From density inequalities to an energy bound: Sb⁹⁺

Sb⁹⁺ (molybdenum-like antimony) has 42 electrons and a fixed nucleus, with H = Σᵢ(−½∇ᵢ² − 51/rᵢ) + W (continuum, nonrelativistic, atomic units), where W sums 1/rᵢⱼ over 861 pairs. A state with density ρ has kinetic energy T ≥ K∫ρ^(5/3) with K = 2.235 (Lieb–Thirring, with Frank, Hundertmark, Jex and Nam's constant), and ⟨W⟩ ≥ D(ρ) − C∫ρ^(4/3) with C = 1.68 (Lieb–Oxford), where D is the Hartree energy. Use them to bound Sb⁹⁺'s lowest energy E.

Bounds are rounded outwards (lower ones down, upper ones up). Gaps and percentages come from the printed numbers.

The Hartree–Fock determinant [Kr] 4d⁶ ⁵D gives E ≤ −6289. It has T = 6289 against K∫ρ^(5/3) = 4635, and a repulsion 159 below its Hartree energy against the allowance C∫ρ^(4/3) = 343 (ρ spherically averaged). So Lieb–Thirring gives away 1654, or 26% of T, and Lieb–Oxford 184.

Without W, Lieb–Thirring gives E ≥ −1.471 × 51² × 42^(1/3) ≥ −13300, where the exact shells give −51²(2/2 + 8/8 + 18/18 + 14/32) ≥ −8941. To keep W, use D(ρ) ≥ ∫Vρ − D(σ), which drops D(ρ − σ) ≥ 0. Here σ is a sum of Gaussians of charges q and radii a, with the potential V = Σq erf(r/a)/r. Then E ≥ 42μ − D(σ) + ∫min[Kρ^(5/3) − Cρ^(4/3) − (51/r − V + μ)ρ], minimized over ρ at each point. With (q, a) = (0.81, 0.0093), (4.6, 0.044), (14.1, 0.14), (22.4, 0.41) and μ = −8.8, E ≥ −9960. That is still 1019 below the bare shells.

Instead, apply Lieb–Thirring only to a share ε of T, just to tame the concave term, and keep the rest exact. As f(ρ) = εKρ^(5/3) − Cρ^(4/3) ≥ −C²ρ/(4εK), that costs about εT + 42C²/(4εK) = 6289ε + 13.3/ε, which suggests ε ≈ 0.046. The full bound is best at ε = 0.044, which leaves 42 electrons in h = −0.478∇² − 51/r + V − C²/(0.176K), a shift of about 7.18. Then (q, a) = (1.3, 0.017), (6, 0.072), (17.6, 0.23), (17.1, 0.7) gives D(σ) ≤ 2329.64 (the unrounded sum of self-energies near 39.7, 199, 537, 167 and cross terms near 119, 112, 35.8, 494, 165, 461) and, per electron, the lower bounds 1s² −1115.49, 2s² −173.91, 2p⁶ −163.00, 3s² −43.09, 3p⁶ −38.72, 3d¹⁰ −30.70, 4s² −16.90, 4p⁶ −15.42, 4d⁶ −12.94, so E ≥ −4386.26 − 2329.64 ≥ −6716.

A better line under f is a tangent to its convex envelope g, taken at the local value of σ: f(ρ) ≥ g(σ) + g′(σ)(ρ − σ). For ε = 0.064, g = f above ρ = (C/(2εK))³ = 203, where the determinant has about 10 electrons. Now h = −0.468∇² − 51/r + V + g′(σ), with (q, a) = (0.16, 0.0087), (1.2, 0.02), (6.1, 0.075), (17.4, 0.23), (17, 0.68). The tables give its terms at a few radii (adding V's parts as rounded), and then its filled levels beside the unscreened ones.

r | σ | V | g′(σ)
0.02 | 12800 | 8 + 51 + 90 + 85 + 28 = 262 | 78.1
0.05 | 1970 | 3 + 24 + 80 + 84 + 28 = 219 | 9.38
0.1 | 661 | 2 + 12 + 57 + 80 + 28 = 179 | −1.42
0.2 | 132 | 0.8 + 6.0 + 30.5 + 68.0 + 27.4 = 132.7 | −4.93
0.5 | 7.93 | 0.3 + 2.4 + 12.2 + 34.7 + 23.9 = 73.5 | −4.93
1 | 1.12 | 0.2 + 1.2 + 6.1 + 17.4 + 16.4 = 41.3 | −4.93
2 | 0.0017 | 0.08 + 0.60 + 3.05 + 8.70 + 8.50 = 20.93 | −4.93

subshell | electrons | −51²/(1.872n²) | determinant's orbital energy | level ≥
1s | 2 | −1389 | −1092 | −1065.60
2s | 2 | −347 | −171 | −168.62
2p | 6 | −347 | −160 | −159.50
3s | 2 | −154 | −39.5 | −40.65
3p | 6 | −154 | −35.0 | −36.72
3d | 10 | −154 | −26.7 | −29.30
4s | 2 | −86.8 | −11.4 | −14.73
4p | 6 | −86.8 | −9.74 | −13.35
4d | 6 | −86.8 | −7.05 | −10.94

With D(σ) ≤ 2338.58 (the unrounded sum of self-energies near 1.17, 28.7, 198, 525, 170 and cross terms near 9.93, 14.6, 13.6, 4.51, 106, 102, 33.8, 495, 171, 465) and ∫[σg′(σ) − g(σ)] ≤ 107.53, E ≥ −4195.26 − 2338.58 − 107.53 ≥ −6642. Other shares, with σ refitted, give:

ε | constant shift: E ≥ | tangent: E ≥ | gain
0.02 | −6921 | −6916 | 5
0.03 | −6764 | −6745 | 19
0.1 | −6947 | −6673 | 274
0.3 | −8805 | −7044 | 1761

Evaluating each step in the determinant splits the gap (uncertified):

step | constant, ε = 0.044 | tangent, ε = 0.064
Lieb–Oxford | 184 | 184
Lieb–Thirring on εT | 73 | 106
replacing f by a line | 162 | 57
D(ρ − σ) | 1 | 1
the rest (orbital relaxation, mesh and rounding) | 7 | 5

The pointwise, constant and tangent bounds miss the determinant by 58%, 6.8% and 5.6% of its energy. In the last, Lieb–Oxford causes 52% of the gap. The bound −6642 closes 87% of the bare shells' gap. Onsager's smearing, which needs no share of T, gives the best bound, E ≥ −6438. The pointwise, constant and tangent bounds took 1, 1 and 7 seconds, but the constant one started from the σ of Onsager's bound, which took 4.